Dicke model of 20 qubits

N = 20 qubits with Pauli matrices X, Y, Z couple to an untruncated mode through q = a + a† and y = ΣXᵢ/√N. In units of a's quantum,
H = a†a + 0.5ΣZᵢ + 0.2qy.
Enclose the ground energy E over all spin sectors, and ⟨q²⟩.

Bounds and percentage ranges are rounded outwards (lower ends down, upper ends up). Gaps and percentage errors come from the printed numbers.

With |A|² = A†A, a†a = |a − a†|²/4 + q²/4 − 1/2, so the commuting coordinates x = (q, y) have the potential xᵀKx/4, with K = [1, 0.4; 0.4, 0]. The qubits' splitting is Δ = 1. If their total spin were an oscillator (Holstein–Primakoff), the squared frequencies would be the eigenvalues of diag(1, 1)(K + diag(0, 1)), so z² − 2z + 0.84 = 0 and z ≈ 0.600, 1.40. The unrounded roots estimate E as (Σ√z − 2)/2 − 10 ≈ −10.021094. A product state with ⟨X⟩ = 0, and each mode in its best Gaussian state, gives E ≤ −10.000000. Ritz's method on 1701 permutation-symmetric states about it gives E ≤ −10.021043, a gain of C ≈ 0.0210.

From below, subtract |A|²/4 for one operator A on each mode and each qubit, as if the ground state were a Gaussian in x.
For a: A = (a − a†) + 0.978q + 0.204y. Its commutator leaves (0.978 − 1)/2 = −0.011.
For a qubit: A = −icY + 1.002(X − y/√20) + (0.203q + 0.98y)/√20. Its own X has the weight 1.002 + (0.98 − 1.002)/20 = 1.0009, so c = 1/1.0009 ≈ 0.9991008 makes the commutator supply 0.5Z. In the sum over the group, Σ(X − y/√N)² = N − y² and its cross terms cancel, so the group costs 20(c² + 1.002²)/4 ≤ 10.011033.
Let W's rows be the linear forms in x that end each A. What is left of K is
K + diag(0, 1.002²) − WᵀW = [0.002307, 0.001548; 0.001548, 0.001988].
That is positive semidefinite, with the nonzero pivots 0.0023, 9.5e-4, so E ≥ −0.011 − 10.011033 = −10.022033.

With more digits, and with parts of W left out:
restriction | lower bound | gap/C | time
no x in the mode's A (adiabatic) | −10.501 | 23 | 10 ms
W diagonal | −10.225 | 9.7 | 9 ms
no q in the qubits' A | −10.042 | 1.0 | 10 ms
no y in the mode's A | −10.042 | 1.0 | 10 ms
no restriction | −10.021057 | 6.7e-4 | 10 ms
The oscillator estimate is too low by 0.17% to 0.25% of C.

Re-optimized squares give H + 0.002q² ≥ −10.018927 and H − 0.002q² ≥ −10.023198. Subtracting E ≤ −10.021043 and dividing shows 1.058 ≤ ⟨q²⟩ ≤ 1.0775 in the ground state, where a's vacuum has 1.

With one thing changed, and C taken afresh in each row:
change | product state's energy (⟨X⟩ = 0) | oscillator estimate | E | gap/C
mode–qubit couplings × 0.25 | −10.0000000 | −10.0012539 | [−10.0012542, −10.0012537] | 4.0e-4
× 0.5 | −10.0000000 | −10.0050638 | [−10.0050622, −10.0050612] | 2.0e-4
× 0.75 | −10.0000000 | −10.0115823 | [−10.0115721, −10.0115678] | 3.7e-4
× 1.5 | −10.00000 | −10.05132 | [−10.05106, −10.05095] | 0.0022
× 2 | −10.00000 | −10.10557 | [−10.10403, −10.10325] | 0.0076
each N × 4 | −40.0000000 | −40.0210937 | [−40.0210849, −40.0210809] | 1.9e-4
each N × 20 | −200.0000000 | −200.0210937 | [−200.0210932, −200.0210911] | 1.0e-4